From density inequalities to an energy bound: Tm³⁵⁺

Tm³⁵⁺ (selenium-like thulium) has 34 electrons and a fixed nucleus, with H = Σᵢ(−½∇ᵢ² − 69/rᵢ) + W (continuum, nonrelativistic, atomic units), where W sums 1/rᵢⱼ over 561 pairs. A state with density ρ has kinetic energy T ≥ K∫ρ^(5/3) with K = 2.235 (Lieb–Thirring, with Frank, Hundertmark, Jex and Nam's constant), and ⟨W⟩ ≥ D(ρ) − C∫ρ^(4/3) with C = 1.68 (Lieb–Oxford), where D is the Hartree energy. Use them to bound Tm³⁵⁺'s lowest energy E.

Bounds are rounded outwards (lower ones down, upper ones up). Gaps and percentages come from the printed numbers.

The Hartree–Fock determinant [Ar] 3d¹⁰ 4s² 4p⁴ ³P gives E ≤ −12240. It has T = 12240 against K∫ρ^(5/3) = 9039, and a repulsion 216 below its Hartree energy against the allowance C∫ρ^(4/3) = 466 (ρ spherically averaged). So Lieb–Thirring gives away 3201, or 26% of T, and Lieb–Oxford 250.

Without W, Lieb–Thirring gives E ≥ −1.471 × 69² × 34^(1/3) ≥ −22689, where the exact shells give −69²(2/2 + 8/8 + 18/18 + 6/32) ≥ −15176. To keep W, use D(ρ) ≥ ∫Vρ − D(σ), which drops D(ρ − σ) ≥ 0. Here σ is a sum of Gaussians of charges q and radii a, with the potential V = Σq erf(r/a)/r. Then E ≥ 34μ − D(σ) + ∫min[Kρ^(5/3) − Cρ^(4/3) − (69/r − V + μ)ρ], minimized over ρ at each point. With (q, a) = (0.43, 0.0045), (2.6, 0.021), (9.4, 0.066), (21.6, 0.18) and μ = −80, E ≥ −19080. That is still 3904 below the bare shells.

Instead, apply Lieb–Thirring only to a share ε of T, just to tame the concave term, and keep the rest exact. As f(ρ) = εKρ^(5/3) − Cρ^(4/3) ≥ −C²ρ/(4εK), that costs about εT + 34C²/(4εK) = 12240ε + 10.7/ε, which suggests ε ≈ 0.030. The full bound is best at ε = 0.029, which leaves 34 electrons in h = −0.4855∇² − 69/r + V − C²/(0.116K), a shift of about 10.9. Then (q, a) = (1.3, 0.013), (5.8, 0.052), (18, 0.16), (8.8, 0.36) gives D(σ) ≤ 2874.92 (the unrounded sum of self-energies near 51.9, 258, 808, 85.8 and cross terms near 159, 164, 35.8, 700, 158, 454) and, per electron, the lower bounds 1s² −2124.52, 2s² −393.57, 2p⁶ −378.01, 3s² −133.84, 3p⁶ −127.04, 3d¹⁰ −114.69, 4s² −68.53, 4p⁴ −65.68, so E ≥ −9880.84 − 2874.92 ≥ −12756.

A better line under f is a tangent to its convex envelope g, taken at the local value of σ: f(ρ) ≥ g(σ) + g′(σ)(ρ − σ). For ε = 0.04, g = f above ρ = (C/(2εK))³ = 830, where the determinant has about 9.1 electrons. Now h = −0.48∇² − 69/r + V + g′(σ), with (q, a) = (0.17, 0.0066), (1.2, 0.015), (5.8, 0.053), (18.4, 0.16), (8.5, 0.37). The tables give its terms at a few radii (adding V's parts as rounded), and then its filled levels beside the unscreened ones.

r | σ | V | g′(σ)
0.01 | 59200 | 16 + 79 + 122 + 130 + 26 = 373 | 139
0.02 | 17700 | 8 + 56 + 118 + 129 + 26 = 337 | 42.8
0.05 | 3640 | 3 + 24 + 95 + 126 + 26 = 274 | 0.800
0.1 | 773 | 2 + 12 + 58 + 115 + 25 = 212 | −7.89
0.2 | 192 | 0.8 + 6.0 + 29.0 + 84.9 + 23.6 = 144.3 | −7.89
0.5 | 4.9 | 0.3 + 2.4 + 11.6 + 36.8 + 16.0 = 67.1 | −7.89
1 | 0.0203 | 0.2 + 1.2 + 5.8 + 18.4 + 8.5 = 34.1 | −7.89

subshell | electrons | −69²/(1.92n²) | determinant's orbital energy | level ≥
1s | 2 | −2480 | −2096 | −2067.38
2s | 2 | −620 | −388 | −386.76
2p | 6 | −620 | −373 | −373.29
3s | 2 | −276 | −128 | −130.34
3p | 6 | −276 | −121 | −124.07
3d | 10 | −276 | −108 | −112.45
4s | 2 | −155 | −59.2 | −65.45
4p | 4 | −155 | −56.2 | −62.77

With D(σ) ≤ 2906.42 (the unrounded sum of self-energies near 1.75, 38.3, 253, 844, 77.9 and cross terms near 14.0, 20.8, 22.0, 4.41, 143, 155, 31.1, 714, 149, 438) and ∫[σg′(σ) − g(σ)] ≤ 114.87, E ≥ −9659.60 − 2906.42 − 114.87 ≥ −12681. Other shares, with σ refitted, give:

ε | constant shift: E ≥ | tangent: E ≥ | gain
0.01 | −13222 | −13221 | 1
0.02 | −12809 | −12789 | 20
0.08 | −13207 | −12773 | 434
0.2 | −15087 | −13196 | 1891

Evaluating each step in the determinant splits the gap (uncertified):

step | constant, ε = 0.029 | tangent, ε = 0.04
Lieb–Oxford | 250.0 | 250.0
Lieb–Thirring on εT | 92.8 | 128.0
replacing f by a line | 166.1 | 57.3
D(ρ − σ) | 0.4 | 0.6
the rest (orbital relaxation, mesh and rounding) | 6.7 | 5.1

The pointwise, constant and tangent bounds miss the determinant by 56%, 4.2% and 3.6% of its energy. In the last, Lieb–Oxford causes 57% of the gap. The bound −12681 closes 85% of the bare shells' gap. Onsager's smearing, which needs no share of T, gives the best bound, E ≥ −12442. The pointwise, constant and tangent bounds took 0.7, 1 and 7 seconds, but the constant one started from the σ of Onsager's bound, which took 5.